Frustration among eleven commuting Pauli strings on six qubits

Each site has a spin ½ with Pauli matrices X, Y, Z, and a string is a product of these. Using the relations among its commuting terms, find the lowest eigenvalue E₀ of
  (a) H = −4X₁Z₂X₃ − 3Y₁Y₃X₆ − 5X₁Y₄Z₆ + 4Z₂Y₄Y₅ − 2X₃Y₅Z₆ − 2Z₄Z₅X₆ − 5Z₁X₂X₅Y₆ − 5X₁Z₂Y₅Z₆ − 2X₂Z₃X₄Y₆ − 4Y₂Z₃X₅Z₆ − 3X₃Z₄X₅Y₆
  (b) H = −Z₁X₂X₃ − Y₁Y₂Z₄ + 2Y₂Y₃Z₅ − X₂X₄X₅ − X₃X₅Z₆ − X₁X₂Z₃Y₆ + 2X₁Z₃Y₄Y₅ − 2Z₁X₃X₄X₅ − 2Z₂Y₃X₄Y₅ − Z₂Z₃Y₄X₆ + X₃Z₄Y₅X₆
  (c) H = X₁Y₃Z₆ + 2Y₁X₄X₆ − 2Y₂Y₃Z₅ − Z₃Y₅X₆ − 2Z₄Z₅Z₆ − Z₁Z₂Z₃Z₄ − 2Z₁Y₂Y₄X₆ − Y₁Z₃X₄Y₅ − Z₁X₃Y₄X₅ − 3X₂Y₄X₅Z₆ − 2Z₃Z₄X₅Y₆
  (d) H = Y₁Z₂Z₃ + X₁Y₂X₄ − 2X₁Y₃Y₆ − Y₂Y₃Z₅ − 2X₄Z₅Y₆ + Y₁Z₃Z₄Y₅ − Z₁Y₃Z₄X₆ − X₂Y₃Z₄X₅ − 2Y₂Y₃X₄Y₆ − Y₂X₃X₅Z₆ − Z₂Y₄X₅Y₆

(a) Give each string the sign that H favours: g₁ = X₁Z₂X₃, g₂ = Y₁Y₃X₆, g₃ = X₁Y₄Z₆, g₄ = −Z₂Y₄Y₅, g₅ = X₃Y₅Z₆, g₆ = Z₄Z₅X₆, g₇ = Z₁X₂X₅Y₆, g₈ = X₁Z₂Y₅Z₆, g₉ = X₂Z₃X₄Y₆, g₁₀ = Y₂Z₃X₅Z₆, g₁₁ = X₃Z₄X₅Y₆. With the projectors uₖ = (1 − gₖ)/2,
  H = −39 + 8u₁ + 6u₂ + 10u₃ + 8u₄ + 4u₅ + 4u₆ + 10u₇ + 10u₈ + 4u₉ + 8u₁₀ + 6u₁₁.

Where a product is −1, at least one factor is −1. Among the frustrated products are
  g₃g₄g₈ = (−X₁Z₂Y₅Z₆)(X₁Z₂Y₅Z₆) = −1, so u₃ + u₄ + u₈ ≥ 1
  g₅g₆g₁₁ = (−X₃Z₄X₅Y₆)(X₃Z₄X₅Y₆) = −1, so u₅ + u₆ + u₁₁ ≥ 1
  g₂g₃g₇g₉g₁₁ = (−Z₁Y₃Y₄Y₆)(Z₁X₂X₅Y₆)(X₂Z₃X₄Y₆)(X₃Z₄X₅Y₆) = (−X₂Y₃Y₄X₅)(X₂Z₃X₄Y₆)(X₃Z₄X₅Y₆) = (−X₃Z₄X₅Y₆)(X₃Z₄X₅Y₆) = −1, so u₂ + u₃ + u₇ + u₉ + u₁₁ ≥ 1
With weights 8, 4 and 2 they add up to 2u₂ + 10u₃ + 8u₄ + 4u₅ + 4u₆ + 2u₇ + 8u₈ + 2u₉ + 6u₁₁ ≥ 14. No coefficient exceeds H's, so E₀ ≥ −39 + 14 = −25.

The strings g₁, g₂, g₃, g₄, g₆ and g₇ are independent, so some state has g₁ = g₂ = g₃ = g₆ = g₇ = 1, g₄ = −1. In it
  g₅ = −g₁g₃g₄ = 1
  g₈ = −g₃g₄ = 1
  g₉ = −g₁g₂g₄g₆g₇ = 1
  g₁₀ = g₁g₂g₇ = 1
  g₁₁ = g₁g₃g₄g₆ = −1
It pays for g₄ and g₁₁, and has energy −39 + 8 + 6 = −25. The bounds meet, so E₀ = −25.

(b) Let g₁ = Z₁X₂X₃, g₂ = Y₁Y₂Z₄, g₃ = −Y₂Y₃Z₅, g₄ = X₂X₄X₅, g₅ = X₃X₅Z₆, g₆ = X₁X₂Z₃Y₆, g₇ = −X₁Z₃Y₄Y₅, g₈ = Z₁X₃X₄X₅, g₉ = Z₂Y₃X₄Y₅, g₁₀ = Z₂Z₃Y₄X₆, g₁₁ = −X₃Z₄Y₅X₆. Then
  H = −15 + 2u₁ + 2u₂ + 4u₃ + 2u₄ + 2u₅ + 2u₆ + 4u₇ + 4u₈ + 4u₉ + 2u₁₀ + 2u₁₁.

Among the frustrated products are
  g₃g₄g₉ = (−Z₂Y₃X₄Y₅)(Z₂Y₃X₄Y₅) = −1, so u₃ + u₄ + u₉ ≥ 1
  g₂g₃g₇g₈ = (−Y₁Y₃Z₄Z₅)(−X₁Z₃Y₄Y₅)(Z₁X₃X₄X₅) = (−Z₁X₃X₄X₅)(Z₁X₃X₄X₅) = −1, so u₂ + u₃ + u₇ + u₈ ≥ 1
With weights 2 and 2 they add up to 2u₂ + 4u₃ + 2u₄ + 2u₇ + 2u₈ + 2u₉ ≥ 4, so E₀ ≥ −15 + 4 = −11.

The strings g₁, g₂, g₃, g₄, g₅ and g₆ are independent, so some state has g₁ = g₂ = g₄ = g₅ = g₆ = 1, g₃ = −1. In it
  g₇ = −g₁g₂g₃g₄ = 1
  g₈ = g₁g₄ = 1
  g₉ = −g₃g₄ = 1
  g₁₀ = g₁g₂g₄g₅g₆ = 1
  g₁₁ = −g₁g₂g₃g₅g₆ = 1
It pays for g₃, and has energy −15 + 4 = −11. The bounds meet, so E₀ = −11.

(c) Let g₁ = −X₁Y₃Z₆, g₂ = −Y₁X₄X₆, g₃ = Y₂Y₃Z₅, g₄ = Z₃Y₅X₆, g₅ = Z₄Z₅Z₆, g₆ = Z₁Z₂Z₃Z₄, g₇ = Z₁Y₂Y₄X₆, g₈ = Y₁Z₃X₄Y₅, g₉ = Z₁X₃Y₄X₅, g₁₀ = X₂Y₄X₅Z₆, g₁₁ = Z₃Z₄X₅Y₆. Then
  H = −18 + 2u₁ + 4u₂ + 4u₃ + 2u₄ + 4u₅ + 2u₆ + 4u₇ + 2u₈ + 2u₉ + 6u₁₀ + 4u₁₁.

Among the frustrated products are
  g₂g₄g₈ = (−Y₁Z₃X₄Y₅)(Y₁Z₃X₄Y₅) = −1, so u₂ + u₄ + u₈ ≥ 1
  g₁g₂g₉g₁₁ = (−Z₁Y₃X₄Y₆)(Z₁X₃Y₄X₅)(Z₃Z₄X₅Y₆) = (−Z₃Z₄X₅Y₆)(Z₃Z₄X₅Y₆) = −1, so u₁ + u₂ + u₉ + u₁₁ ≥ 1
  g₆g₇g₁₀g₁₁ = (−X₂Z₃X₄X₆)(X₂Y₄X₅Z₆)(Z₃Z₄X₅Y₆) = (−Z₃Z₄X₅Y₆)(Z₃Z₄X₅Y₆) = −1, so u₆ + u₇ + u₁₀ + u₁₁ ≥ 1
With weights 2, 2 and 2 they add up to 2u₁ + 4u₂ + 2u₄ + 2u₆ + 2u₇ + 2u₈ + 2u₉ + 2u₁₀ + 4u₁₁ ≥ 6, so E₀ ≥ −18 + 6 = −12.

The strings g₁, g₂, g₃, g₄, g₅ and g₆ are independent, so some state has g₁ = g₃ = g₄ = g₅ = 1, g₂ = g₆ = −1. In it
  g₇ = −g₁g₂g₃g₅ = 1
  g₈ = −g₂g₄ = 1
  g₉ = −g₁g₂g₄g₅ = 1
  g₁₀ = g₁g₂g₃g₄g₆ = 1
  g₁₁ = g₄g₅ = 1
It pays for g₂ and g₆, and has energy −18 + 4 + 2 = −12. The bounds meet, so E₀ = −12.

(d) Let g₁ = −Y₁Z₂Z₃, g₂ = −X₁Y₂X₄, g₃ = X₁Y₃Y₆, g₄ = Y₂Y₃Z₅, g₅ = X₄Z₅Y₆, g₆ = −Y₁Z₃Z₄Y₅, g₇ = Z₁Y₃Z₄X₆, g₈ = X₂Y₃Z₄X₅, g₉ = Y₂Y₃X₄Y₆, g₁₀ = Y₂X₃X₅Z₆, g₁₁ = Z₂Y₄X₅Y₆. Then
  H = −14 + 2u₁ + 2u₂ + 4u₃ + 2u₄ + 4u₅ + 2u₆ + 2u₇ + 2u₈ + 4u₉ + 2u₁₀ + 2u₁₁.

Among the frustrated products are
  g₂g₃g₉ = (−Y₂Y₃X₄Y₆)(Y₂Y₃X₄Y₆) = −1, so u₂ + u₃ + u₉ ≥ 1
  g₈g₉g₁₁ = (−Z₂Y₄X₅Y₆)(Z₂Y₄X₅Y₆) = −1, so u₈ + u₉ + u₁₁ ≥ 1
With weights 2 and 2 they add up to 2u₂ + 2u₃ + 2u₈ + 4u₉ + 2u₁₁ ≥ 4, so E₀ ≥ −14 + 4 = −10.

The strings g₁, g₂, g₃, g₄, g₆ and g₇ are independent, so some state has g₁ = g₃ = g₄ = g₆ = g₇ = 1, g₂ = −1. In it
  g₅ = −g₂g₃g₄ = 1
  g₈ = g₁g₄g₆ = 1
  g₉ = −g₂g₃ = 1
  g₁₀ = g₃g₄g₆g₇ = 1
  g₁₁ = g₁g₂g₃g₄g₆ = −1
It pays for g₂ and g₁₁, and has energy −14 + 2 + 2 = −10. The bounds meet, so E₀ = −10.